A two-dimensional exciton near a dielectric interface in a magnetic field

At the distance d = 3 begins a medium with 3 times the permittivity, so v = 1/r − 0.5/√(r² + 36). In excitonic units the relative motion in the continuum plane has H = −½∇² + V, with V = −v + 0.005r² for equal masses and zero pseudomomentum in a field B = 0.2. Enclose E, the lowest level with angular momentum m = 1.

Bounds are rounded outwards (lower ones down, upper ones up), and coefficients so as to raise the parabola. Gaps and percentages come from the printed numbers.

On radial functions, with measure r dr, H = −½(d²/dr² + (1/r)d/dr) + 0.5/r² + V. Near 0, v ≈ 1/r − 1/12, and far out v ≈ 0.5/r + 9/r³. Since V ≥ −1/r, the Coulomb level with no nodes, n = 3/2, gives E ≥ −1²/(2·1.5²) = −2/9. V is concave in r², so it lies below the parabola −0.387 + 0.01947r² that touches at r = 3.2. Its frequency is ω = √0.03894, so E ≤ −0.387 + 2ω ≤ 0.0077.

The positive function ψ = r (r + 140)^(588) exp(−(73/15)r) has
  Hψ/ψ = V − 5329/450 + 1/r + 2867.9/(r + 140) − 172578/(r + 140)².
Interval arithmetic shows that this exceeds −0.109 everywhere, so by Barta's theorem E does too.
Some values, each from the unrounded v:
r | r·v | V | parabola | Hψ/ψ
0.08 | 0.993 | −12.4 | −0.387 | −0.0805
0.3 | 0.975 | −3.25 | −0.385 | −0.0847
0.6 | 0.950 | −1.58 | −0.380 | −0.0899
1 | 0.918 | −0.913 | −0.368 | −0.0959
2 | 0.842 | −0.401 | −0.309 | −0.105
3 | 0.776 | −0.214 | −0.212 | −0.107
4 | 0.723 | −0.101 | −0.0755 | −0.0995
6 | 0.646 | 0.0723 | 0.314 | −0.0563
10 | 0.571 | 0.443 | 1.56 | 0.150

Temple's E ≥ ⟨H⟩ − variance/(ρ − ⟨H⟩) needs a floor ρ under all but one level of m = 1. Counting nodes in a staircase below V gives ρ = 0.178. The trial φ = r (1 + (73/300)r)exp(−0.91r) has Hφ = r (−0.1038 − (604513/6000000)r)exp(−0.91r) + (V + 1/r)φ, so ⟨H⟩ ≈ 0.2862 − 0.4282 + 0.0417 = −0.1003, the first term being kinetic, with variance 3.85e-4. Subtracting 3.85e-4/0.278 gives E ≥ −0.1017.

Lehmann's and Ritz's bounds from r (1 + (α − 2/3)r)exp(−αr), with a geometric sequence of α chosen afresh in each row. The moments (uncertified) are Ritz's, and the variance is that of the mixture with the highest Temple bound. Gaps are relative to the last ⟨v⟩.
functions | first α | ratio | ⟨r⟩ | ⟨v⟩ | variance | lower | upper | gap/⟨v⟩ | seconds, given the α
1 | 0.91 | – | 2.60 | 0.428 | 3.8e-4 | −0.1017 | −0.1002 | 0.0035 | 0.006
2 | 0.63 | 1.2 | 2.56 | 0.430 | 1.8e-4 | −0.10112 | −0.10083 | 6.8e-4 | 0.009
3 | 0.75 | 1.2 | 2.57 | 0.426 | 4.6e-5 | −0.100983 | −0.100925 | 1.4e-4 | 0.009
5 | 0.9 | 1.2 | 2.57 | 0.426 | 2.5e-6 | −0.1009525 | −0.1009465 | 1.4e-5 | 0.02
8 | 0.6 | 1.2 | 2.57 | 0.426 | 8.9e-8 | −0.10094774 | −0.10094744 | 7.0e-7 | 0.02
12 | 0.4 | 1.2 | 2.57 | 0.426 | 2.4e-9 | −0.1009474844 | −0.1009474764 | 1.9e-8 | 0.03

So −0.1009474844 ≤ E ≤ −0.1009474764. Half of the variance comes from r < 5.2 with one function, and from r < 13 with 12. Relative to ⟨v⟩, the earlier lower bounds fall short of the best upper one by 28% (Coulomb) and 1.9% (Barta).

Some low levels:
m, level | parabola | lower | upper
0, 1 | −0.412 | −1.91522 | −1.91521
1, 1 | 0.0077 | −0.10095 | −0.10094
0, 2 | 0.1671 | −0.08881 | −0.08880
2, 1 | 0.1671 | 0.13056 | 0.13059
1, 2 | 0.2936 | 0.18594 | 0.18596
0, 3 | 0.4093 | 0.20884 | 0.20886
So 2p lies at least 0.0121 below 2s.